Rotational levels of ¹³⁰Te⁸⁰Se up to J = 80

For the ³Σ⁻ state of ¹³⁰Te⁸⁰Se, with electron spin ignored, let ρ = r/(2.379 Å) > 0 be the scaled bond length and z = 1 − 1/ρ. At rotational quantum number J, in cm⁻¹,

H_J = 0.0602(−d²/dρ² + J(J + 1)/ρ²) + V, V = 409600z² − 528000z³ − 406000z⁴ − 684000z⁵ + 29000000z⁶.

The constant B = 0.0602 belongs to the reduced mass 49.478 u. V was fitted to B3LYP/def2-TZVPP energies from 2.17 to 2.68 Å (rms error 1 cm⁻¹ about its unrounded minimum) and made to keep a single well outside that range; the rounded numbers define H_J.

Bound the lowest eigenvalue E(J) for J ≤ 80, and the rotational constant B₀ = 0.0602⟨1/ρ²⟩ of the J = 0 state. All claims are about this model, not about experiment.

Bounds, including the coefficients of linear ones, the range of B₀'s percentage change and any figure marked "at least", are rounded outwards (lower ones down, upper ones up). Gaps and percentages come from the printed numbers.

By Sturm's theorem V ≥ 328100(z − 0.00013)² − 0.03 for all z < 1. The right side is Kratzer's potential, 328100/ρ² − 656114.7/ρ + 328014.7. Its 1/ρ² term joins the centrifugal one, leaving a Coulomb problem at any J. With g = 328100/0.0602 = 5450166.11 and n = ½ + √(g + (J + ½)²),

E(J) ≥ 328100·0.99987²·(1 − g/n²) − 0.03.

At J = 0, n = 2335.059137 and E ≥ 140.4; at J = 80, n = 2336.446567 and E ≥ 529.7. The curve 328000(z − 0.0003)² − 1, also under V and with its own g = 5448504.98, gives a lower bound β on the next level when n is raised by 1.

Trial functions ρ^p exp(−bρ) have rational moments. For J = 0 take p = 2606 and b = 2604, so that (5212 − k)⟨zᵏ⁺¹⟩ = (4 − 2k)⟨zᵏ⟩ + k⟨zᵏ⁻¹⟩ and ⟨z⟩ = 0.000767, ⟨z²⟩ = 0.000192196, ⟨z³⟩ = 2.946×10⁻⁷, ⟨z⁴⟩ = 1.11×10⁻⁷, ⟨z⁵⟩ = 1.41×10⁻¹⁰ and ⟨z⁶⟩ = 1.06×10⁻¹⁰. The kinetic energy is 0.0602·2604²/5211 = 78.3353 and ⟨V⟩ = 78.7236 − 0.1556 − 0.0449 − 0.0001 + 0.0031. The sum ε, rounded up below, is an upper bound, and with the variance σ² Temple's lower bound is ε − σ²/(β − ε).

J | Kratzer's bound | p | b | ε | σ² | β | Temple's bound
0 | 140.4 | 2606 | 2604 | 156.862 | 11.9 | 419.9 | 156.816
20 | 165.7 | 2606.1 | 2604 | 182.111 | 11.9 | 445.1 | 182.065
40 | 239.0 | 2602.6 | 2600 | 255.436 | 12.0 | 518.3 | 255.389
60 | 360.4 | 2603.4 | 2600 | 376.785 | 11.9 | 639.5 | 376.738
80 | 529.7 | 2604.45 | 2600 | 546.071 | 11.9 | 808.5 | 546.025

At J = 80 the gap between the bounds, relative to the rotational energy 389.2, is 4.2% with Kratzer's curve (200 ms) and 0.012% with Temple's (70 ms, given β). Mixing in the powers ρ^(p−2) to ρ^(p+2) gives [546.058248, 546.058259], or 2.8×10⁻⁶% (4 ms, given β, p and b), and with ρ^(p−4) to ρ^(p+4) the gap is 2.6×10⁻⁷% (5 ms). Those nine functions give 156.848736 ≤ E(0) ≤ 156.848737, 182.097836 ≤ E(20) ≤ 182.097837, 255.422730 ≤ E(40) ≤ 255.422731, 376.771523 ≤ E(60) ≤ 376.771524 and 546.058256 ≤ E(80) ≤ 546.058257.

H_J is linear in λ = J(J + 1), so E is a minimum of linear functions and concave in λ. It lies above the chord from λ = 0 to 6480, and below the line given by the J = 0 trial function, whose ⟨1/ρ²⟩ is 5208²/(5212·5211). For all 81 values of J at once,

156.848 + 0.0600631λ ≤ E(J) ≤ 156.862 + 0.0601192λ.

At J = 40 (λ = 1640) this reads 255.351484 ≤ E ≤ 255.457488. The chord loses 0.071 there, against 16 for Kratzer's curve.

B₀ is the slope at λ = 0, so it lies between the slopes of the chords on either side. The operator is just as well defined for the unphysical λ = ±¼. Thirteen functions give E ≥ 156.83370642538 at λ = −¼, E ≤ 156.84873658224 at 0 and E ≥ 156.86376673798 at ¼, so 0.0601206229 ≤ B₀ ≤ 0.0601206275. Zero-point motion thus changes the rotational constant of ¹³⁰Te⁸⁰Se by −0.1319% to −0.1318%. Dunham's first-order estimate, with ω = 2√(0.0602·409600) and a₁ = −528000/409600 − 2, is B + 3B²(1 + a₁)/ω = 0.060120756, too high by at least 1.2×10⁻⁷.

Concavity also makes the rigid rotor E(0) + B₀λ an upper bound. Its certified excess, beside the usual centrifugal estimate (0.0602²/409600)λ², is:

J | excess | estimate
20 | [0.0015606, 0.0015646] | 0.00156074
40 | [0.0238265, 0.0238361] | 0.0237969
60 | [0.118691, 0.118711] | 0.118521
80 | [0.372115, 0.372148] | 0.371521

At J = 80 the estimate is too low by at least 0.00059.

Gaps and ratios use the printed bounds unless stated. Intermediate decimals and uncertified values are each rounded from full precision.